A Delsarte–Yudin test of orthogonal simplices with 2, 3, 3 and 3 vertices as a ground state of −r on S⁶

N = 11 classical particles lie on the unit sphere in ℝ⁷, and r is the chord between two. The energy E sums −r over all 55 pairs, and E₀ is its minimum. The candidate is the vertices of regular simplices of 2, 3, 3 and 3 points, centred at 0 in mutually orthogonal subspaces.

Bounds are rounded outwards (lower ones down, upper ones up). Unlike other decimals, differences from a bound (also as percentages) use its printed value, and shares of the slack are rounded so that they add up.

The simplices contain 1 pair with inner product −1 and 9 pairs with inner product −1/2, and the other 45 pairs are orthogonal.

With t = x·y = 1 − r²/2, a pair has f(t) = −(2 − 2t)^(1/2). The zonal polynomials of S⁶ are P₁ = t, P₂ = (7t² − 1)/6, P₃ = (3t³ − t)/2, P₄ = (33t⁴ − 18t² + 1)/16, … Decimals are calculated from unrounded values, and then rounded.
t | partners n (mean) | f | P₂ | P₃ | P₄
−1 | 2/11 | −2 | 1 | −1 | 1
−1/2 | 18/11 | −1.73205081 | 1/8 | 1/16 | −23/256
0 | 90/11 | −1.41421356 | −1/6 | 0 | 1/16
So E/N = ½ Σ n f = −7.3843698. The candidate's structure factors S_k = 1 + Σ n P_k are S₁ = 0, S₂ = 1/44, S₃ = 81/88, S₄ = 2177/1408, so it's a 1-design. Any configuration's S_k are sums of squares, and for h = Σ c_k P_k,
2E/N = 11c₀ − h(1) + Σ n (f − h) + Σ_(k≥1) c_k S_k.
A bound needs h ≤ f and c₁, c₂, … ≥ 0.

Interpolating f at its own −1, −1/2, −1/2, 0, 0 gives Newton coefficients −2, 0.535898385, 0.0829037687, 0.0337446737, 0.0186876046, and h = −1.38850187 + 0.730813409 P₁ + 0.157667881 P₂ + 0.0474132553 P₃ + 0.00906065679 P₄. It proves E₀/N ≥ −7.41499, and misses the candidate by (c₂S₂ + c₃S₃ + c₄S₄)/2 ≈ 0.0306.

In an ideal 2-design, the 10 partners would have Σt = −1, Σt² = 4/7. Radau quadrature puts them at −1 and the root of 21t + 1, with weights 0.55, 9.45. The divided differences of f at −1, −1/21, −1/21 are
order 0: −2, −1.44749373, −1.44749373
order 1: 0.580131585, 0.69084928
order 2: 0.11625358
Newton's products expand as
t + 1 = 1 + P₁
(t + 1)(t + 1/21) = 4/21 + (22/21) P₁ + (6/7) P₂
So h = −1.39772488 + 0.701921049 P₁ + 0.0996459256 P₂. The slack f − h = (t + 1)(t + 1/21)² f⁽³⁾(ξ)/6 is nonnegative, like every derivative of f. Hence E₀/N ≥ (11c₀ − h(1))/2 ≈ (11 × (−1.39772488) − (−0.5961579))/2, and
−7.38941 ≤ E₀/N ≤ −7.38436.

These bounds differ by 0.00505, which is 1.1% of the 0.458 saved over random positions. Of the slack, 67.9% comes from t = −1/2, 9.6% from t = 0 and 22.5% from S₂. The best of 100 numerical descents has the candidate's energy, to 0.01% of the gap, so its optimality is left open here.

Lower degrees give −7.417 (degree 1, contacts at −0.1).